Order of two Bloch levels at R in a tetragonal lattice with space group P422

A particle in the infinite continuum has H = −∇² + V, with

V = 0.2 C₁ + 0.2 C₂ − 0.2 C₃
C₁ = cos x + cos y
C₂ = cos z
C₃ = sin 2x sin y sin z − sin x sin 2y sin z

The coordinates are the phases bᵢ·r of the cell's reciprocal basis, so ∇² = ∂x² + ∂y² + 1.5∂z², with energies in units of ħ²b₁²/2m. Reciprocal vectors G = (h, j, l) have integer entries, and |G|² = h² + j² + 1.5l².

At Bloch vector k = (1/2, 0, 1/2), sector A is even under (x, y, z) → (−x, −y, z), and odd under (−x, y, −z). Sector B is even under (−x, y, −z), and odd under (−x, −y, z). Bound their lowest levels, E_A and E_B, and Δ = E_B − E_A.

Bounds and percentage ranges are rounded outwards (lower limits down, upper ones up), and each term in a sum's upper bound is rounded up. Percentages and bounds on Δ come from the printed numbers.

Term by term V ≥ −(0.2×2 + 0.2×1 + 0.2×2) = −1, and subdividing the cell proves V ≥ v = −0.601.

Sector A has symmetrized waves of kinetic energy 0.625, 1.625, 1.625, …, of which twelve are needed.

function | kinetic energy t | mean square
f₁ = cos(x/2) sin(z/2) | 0.625 | 1/4
f₂ = cos(x/2) cos y sin(z/2) | 1.625 | 1/8
f₃ = cos(3x/2) sin(z/2) | 2.625 | 1/4
f₄ = sin(3x/2) sin y cos(z/2) | 3.625 | 1/8
f₅ = cos(x/2) sin(3z/2) | 3.625 | 1/4
f₆ = sin(x/2) sin 2y cos(z/2) | 4.625 | 1/8
f₇ = sin(3x/2) sin 2y cos(z/2) | 6.625 | 1/8
f₈ = sin(3x/2) sin y cos(3z/2) | 6.625 | 1/8
f₉ = sin(5x/2) sin y cos(z/2) | 7.625 | 1/8
f₁₀ = sin(x/2) sin 2y cos(3z/2) | 7.625 | 1/8
f₁₁ = sin(3x/2) sin 2y cos(3z/2) | 9.625 | 1/8
f₁₂ = sin(5x/2) sin y cos(3z/2) | 10.625 | 1/8

C₁f₁ = (1/2) f₁ + f₂ + (1/2) f₃
C₂f₁ = −(1/2) f₁ + (1/2) f₅
C₃f₁ = (1/4) f₄ − (1/4) f₆ − (1/4) f₇ − (1/4) f₈ + (1/4) f₉ + (1/4) f₁₀ + (1/4) f₁₁ − (1/4) f₁₂
Vf₁ = 0.2 f₂ + 0.1 f₃ − 0.05 f₄ + 0.1 f₅ + 0.05 f₆ + 0.05 f₇ + 0.05 f₈ − 0.05 f₉ − 0.05 f₁₀ − 0.05 f₁₁ + 0.05 f₁₂

So f₁ has energy θ = 0.625, and squared couplings (after normalization) w₂ = 0.2²/2 = 0.02, w₃ = 0.1² = 0.01, w₄ = 0.05²/2 = 0.00125, w₅ = 0.1² = 0.01, w₆ = 0.05²/2 = 0.00125, w₇ = 0.05²/2 = 0.00125, w₈ = 0.05²/2 = 0.00125, w₉ = 0.05²/2 = 0.00125, w₁₀ = 0.05²/2 = 0.00125, w₁₁ = 0.05²/2 = 0.00125 and w₁₂ = 0.05²/2 = 0.00125. Orthogonal to f₁, H ≥ t + v ≥ 1.625 − 0.601 = 1.024. By the Schur complement, any E below 1.024 with Σ w/(t + v − E) ≤ θ − E is a lower bound. At E = 0.567 the sum is 0.02/0.457 + 0.01/1.457 + 0.01125/2.457 + 0.00125/3.457 + 0.0025/5.457 + 0.0025/6.457 + 0.00125/8.457 + 0.00125/9.457 ≤ 0.0438 + 0.0069 + 0.0046 + 0.0004 + 0.0005 + 0.0004 + 0.0002 + 0.0002 = 0.0570, and θ − E = 0.058, so E_A ≥ 0.567. Temple's inequality, with variance Σw = 0.05 and the second level at least 1.024, gives 0.625 − 0.05/0.399 ≥ 0.499. V averages 0 in f₂, so f₁ + u f₂ has energy (0.625 + 0.2 u + 0.8125 u²)/(1 + 0.5 u²), and u = −0.2 gives E_A ≤ 0.606.

Sector B starts at t = 0.625, 1.625, 1.625, …, of which twelve are needed.

function | t | mean square
g₁ = sin(x/2) sin(z/2) | 0.625 | 1/4
g₂ = sin(x/2) cos y sin(z/2) | 1.625 | 1/8
g₃ = sin(3x/2) sin(z/2) | 2.625 | 1/4
g₄ = cos(3x/2) sin y cos(z/2) | 3.625 | 1/8
g₅ = sin(x/2) sin(3z/2) | 3.625 | 1/4
g₆ = cos(x/2) sin 2y cos(z/2) | 4.625 | 1/8
g₇ = cos(3x/2) sin 2y cos(z/2) | 6.625 | 1/8
g₈ = cos(3x/2) sin y cos(3z/2) | 6.625 | 1/8
g₉ = cos(5x/2) sin y cos(z/2) | 7.625 | 1/8
g₁₀ = cos(x/2) sin 2y cos(3z/2) | 7.625 | 1/8
g₁₁ = cos(3x/2) sin 2y cos(3z/2) | 9.625 | 1/8
g₁₂ = cos(5x/2) sin y cos(3z/2) | 10.625 | 1/8

C₁g₁ = −(1/2) g₁ + g₂ + (1/2) g₃
C₂g₁ = −(1/2) g₁ + (1/2) g₅
C₃g₁ = (1/4) g₄ − (1/4) g₆ + (1/4) g₇ − (1/4) g₈ − (1/4) g₉ + (1/4) g₁₀ − (1/4) g₁₁ + (1/4) g₁₂
Vg₁ = −0.2 g₁ + 0.2 g₂ + 0.1 g₃ − 0.05 g₄ + 0.1 g₅ + 0.05 g₆ − 0.05 g₇ + 0.05 g₈ + 0.05 g₉ − 0.05 g₁₀ + 0.05 g₁₁ − 0.05 g₁₂

Here θ = 0.625 − 0.2 = 0.425, and w₂ = 0.2²/2 = 0.02, w₃ = 0.1² = 0.01, w₄ = 0.05²/2 = 0.00125, w₅ = 0.1² = 0.01, w₆ = 0.05²/2 = 0.00125, w₇ = 0.05²/2 = 0.00125, w₈ = 0.05²/2 = 0.00125, w₉ = 0.05²/2 = 0.00125, w₁₀ = 0.05²/2 = 0.00125, w₁₁ = 0.05²/2 = 0.00125 and w₁₂ = 0.05²/2 = 0.00125. E must stay below 1.625 − 0.601 = 1.024. At E = 0.381 the sum is 0.02/0.643 + 0.01/1.643 + 0.01125/2.643 + 0.00125/3.643 + 0.0025/5.643 + 0.0025/6.643 + 0.00125/8.643 + 0.00125/9.643 ≤ 0.0312 + 0.0061 + 0.0043 + 0.0004 + 0.0005 + 0.0004 + 0.0002 + 0.0002 = 0.0433, and θ − E = 0.044, so E_B ≥ 0.381. Temple's inequality, with variance Σw = 0.05, gives 0.425 − 0.05/0.599 ≥ 0.341. V averages −0.2 in g₂, so g₁ + u g₂ has energy (0.425 + 0.2 u + 0.7125 u²)/(1 + 0.5 u²), and u = −0.2 gives E_B ≤ 0.406.

So far −0.225 ≤ Δ ≤ −0.161, which already puts B lower. Now let P project on a sector's n functions of least kinetic energy, listed above or not. Ritz's upper bound ignores the rest. Schur's lower bound keeps the couplings to them, but lowers V to −0.601 among them. Aronszajn's lowers W = V + 0.601 ≥ 0 to WP(PWP)⁻¹PW, and also bounds the second level, which Temple's inequality needs.

sector | n | Ritz (upper) | Schur | Aronszajn | Temple | (upper − best lower)/splitting | time
A | 1 | 0.625 | 0.568 | 0.572 | 0.499 | 27% | 4 ms
A | 3 | 0.606 | 0.592 | 0.592 | 0.573 | 7.0% | 4 ms
A | 7 | 0.5966 | 0.5947 | 0.5947 | 0.5864 | 0.95% | 5 ms
A | 17 | 0.59563 | 0.59492 | 0.59492 | 0.59033 | 0.36% | 6 ms
A | 41 | 0.5949767 | 0.5949737 | 0.5949737 | 0.5949371 | 0.0015% | 11 ms
B | 1 | 0.425 | 0.382 | 0.386 | 0.341 | 20% | 5 ms
B | 3 | 0.406 | 0.393 | 0.394 | 0.376 | 6.0% | 5 ms
B | 7 | 0.3973 | 0.3958 | 0.3958 | 0.3893 | 0.75% | 6 ms
B | 17 | 0.39654 | 0.39592 | 0.39593 | 0.39203 | 0.31% | 7 ms
B | 41 | 0.3959741 | 0.3959715 | 0.3959715 | 0.3959406 | 0.0013% | 13 ms

Hence −0.1990052 ≤ Δ ≤ −0.1989996, and B is lower. Among all the levels at this k (uncertified), E_B is band 1.

First-order perturbation theory gives Δ = −0.2. Second order gives 0.625 − 0.02/1 − 0.01/2 − 0.01125/3 − 0.00125/4 − 0.0025/6 − 0.0025/7 − 0.00125/9 − 0.00125/10 ≈ 0.594900 for A, which is provably too low, by 0.037% to 0.039% of |Δ|. For B it gives 0.425 − 0.02/1 − 0.01/2 − 0.01125/3 − 0.00125/4 − 0.0025/6 − 0.0025/7 − 0.00125/9 − 0.00125/10 ≈ 0.394900, which is provably too low, by about 0.54% of |Δ|.

Against E_B ≈ 0.395972 (from a more precise calculation), at n = 7 the Ritz value, 0.397225, is 0.001253 too high and the Schur bound, 0.395843, is 0.000129 too low. The omitted part of the state has mean kinetic energy 6.4 and mean potential −0.06 (uncertified), where the bound assumes −0.601. Giving every omitted function the least of their kinetic energies, 4.625, makes the Schur bound 0.394982, which multiplies its error by 7.7. Using the floor −1 instead makes the Schur bound 0.395729, which multiplies its error by 1.9.